Bosons with frustrated hopping on the triangular lattice at fixed chemical potential: moment bootstrap

Each site of the infinite triangular lattice holds any number of bosons, n = b†b. A site has 6 neighbours.
H = Σ_⟨ij⟩ (b_i†b_j + h.c.) + 20 Σ n_i(n_i − 1) − 8 Σ n_i.
Bound e, the lowest energy per site over all particle numbers.

Bounds and proved ranges are rounded outwards (lower ends down, upper ends up). Gaps come from the rounded bounds.

For a first lower bound, dropping (b_i + b_j)†(b_i + b_j) ≥ 0 from every bond leaves 20n(n − 1) − 14n on each site. For n = 0, 1, 2, … this convex function starts 0, −14, 12, 78, so e ≥ −14.

Trial states give the upper bounds −8 from mean-field theory, which has n = 1; −8.114 from a product of clusters of 4 sites.

The bootstrap works with the moments of a large periodic lattice's ground state, which stays a ground state when averaged over the space group, complex conjugation and the global phase. Let 1 be a neighbour of site 0, and average over the choices. Then
e = −8⟨n⟩ + 20⟨b†²b²⟩ + 6⟨b₀†b₁⟩.
Minimizing this under constraints that the ground state obeys gives a lower bound. For any operators O, the matrix ⟨O†O′⟩ is positive (positivity), and ⟨[H, O]⟩ = 0 (stationarity). As no O can lower the energy, the matrix G(O, O′) = ½⟨O†[H, O′] + O′†[H, O]⟩ is positive too (stability). For example,
G(b, b) = 8⟨n⟩ − 40⟨b†²b²⟩ − 6⟨b₀†b₁⟩
G(b†, b†) = −8 + 72⟨n⟩ + 40⟨b†²b²⟩ + 6⟨b₀†b₁⟩
G(n, n) = −6⟨b₀†b₁⟩
G(b², b²) = −24⟨b†²b²⟩ − 80⟨b†³b³⟩ − 12⟨b₀†²b₀b₁⟩
G(b†b², b†b²) = −32⟨b†²b²⟩ − 112⟨b†³b³⟩ − 40⟨b†⁴b⁴⟩ − 12⟨b₀†²b₀b₁⟩ − 6⟨b₀†³b₀²b₁⟩
G(b†², b†²) = 48 + 576⟨n⟩ + 504⟨b†²b²⟩ + 80⟨b†³b³⟩ + 24⟨b₀†b₁⟩ + 12⟨b₀†²b₀b₁⟩
G(b, b†b²) = −32⟨b†²b²⟩ − 40⟨b†³b³⟩ − 6⟨b₀†²b₀b₁⟩

The first rung is positivity for the operators 1, b₀², b₀³, and b, b† and n on site 0 and its 6 neighbours. Later rungs add stationarity and stability, which grow with the moments in use, and these groups of operators with their adjoints (not counting any that the first rung has):
hops (12 operators): b_i†b_j, n_j on bonds at site 0
far (24 operators): b within two steps
cubics (62 operators): b_i, n_i b_i, n_i b_j, b_i†b_j² on the hops' bonds
pairs (25 operators): b_i², b_i b_j there
quartics (37 operators): b_i†²b_i², b_i†²b_i b_j, n_i n_j there
integers: ⟨O†(n₀ − m)(n₀ − m − 1)O′⟩ is positive, for m = 0…3 and O of degree 2 or less
Each dual certificate is checked in interval arithmetic. Its residual is controlled by a priori bounds ⟨b†ᵏbᵏ⟩ ≤ 1.4, 0.48, 0.14, 0.059, … for k = 1, 2, …, which follow from G(bᵏ, bᵏ) ≥ 0.

Each row keeps the earlier constraints. Where there was a choice, the first column shows the gap that each candidate would leave, and the best was taken. Gaps to −8.114 are relative to the size of the best trial state's hopping energy, which is 0.220.
gap if added | added | moments | largest matrix | e ≥ | gap | seconds (other candidates excluded)
– | first rung | 9 | 8 | −11.001 | 1312% | 0.02
– | stationarity and stability | 14 | 8 | −11.001 | 1312% | 0.03
hops 564%, far 1312%, cubics 126%, pairs 1312%, quartics 1312%, integers 1311% | cubics | 65 | 38 | −8.392 | 126% | 0.1
hops 123%, far 104%, pairs 118%, quartics 124%, integers 99% | integers | 98 | 38 | −8.331 | 99% | 0.2
hops 99%, far 78%, pairs 99%, quartics 99% | far | 131 | 50 | −8.286 | 78% | 0.3
hops 78%, pairs 78%, quartics 78% | pairs | 161 | 50 | −8.285 | 78% | 0.9
hops 78%*, quartics 77% | quartics | 192 | 50 | −8.284 | 77% | 0.6
– | hops | 527 | 57 | −8.283 | 77% | 3
The last rung has 51 stationarity equations. Its gap is 326% without stability, 119% without cubics, 95% without far, 78% without integers, 78%* without quartics and still 77% without any one of hops, pairs or stationarity. An asterisk means that the solver stalled short of the optimum, and the entry is the best that was certified with those constraints or some of them.

Some optimal moments of the first and last rungs follow. They are uncertified, and quantities at an optimum use their unrounded values. Extremizing a moment on the last rung, with the energy held below the best trial state's, proves a range for it. A dash marks a first-rung moment that isn't in e.
moment | first rung | last rung | proved range
⟨n⟩ | 1.000 | 0.999 | 0.975 to 1.001
⟨b†²b²⟩ | 0.0000 | 0.0131 | 0.0095 to 0.0141
⟨b₀†b₁⟩ | −0.500 | −0.092 | −0.103 to −0.072
⟨n₀n₁⟩ | – | 0.996 | 0.949 to 1.001
⟨b†³b³⟩ | – | 0.00007 | −0.00001 to 0.00031
At the last optimum, G(b, b†b²)² ≤ G(b, b) G(b†b², b†b²) reads 0.151² ≤ 8.02 × 0.116. The bounds leave open whether the density is exactly 1. Maximizing e under the same constraints, with no trial state, gives e ≤ −8.150, which beats every trial state and cuts the gap to 60%. In all, −8.283 ≤ e ≤ −8.150. Fitted to the last rung's moments, the operator A ≈ b₀ + 46.1n₀b₀ + 2.37 Σ_j b_j − 0.045n₀ Σ_j b_j + 1.09 Σ_j n_j b_j has ⟨A†A⟩ = 0.0082 before rounding, against 1.0 for its first term alone, so its square is a nearly tight constraint.

With stationarity, stability, cubics, integers and far added, at other chemical potentials:
coefficient of Σ n | e ≥ | trial state's e | ⟨n⟩
−18 | −18.29 | −18.11 | 0.987 to 1.005
−28 | −28.30 | −28.11 | 0.992 to 1.015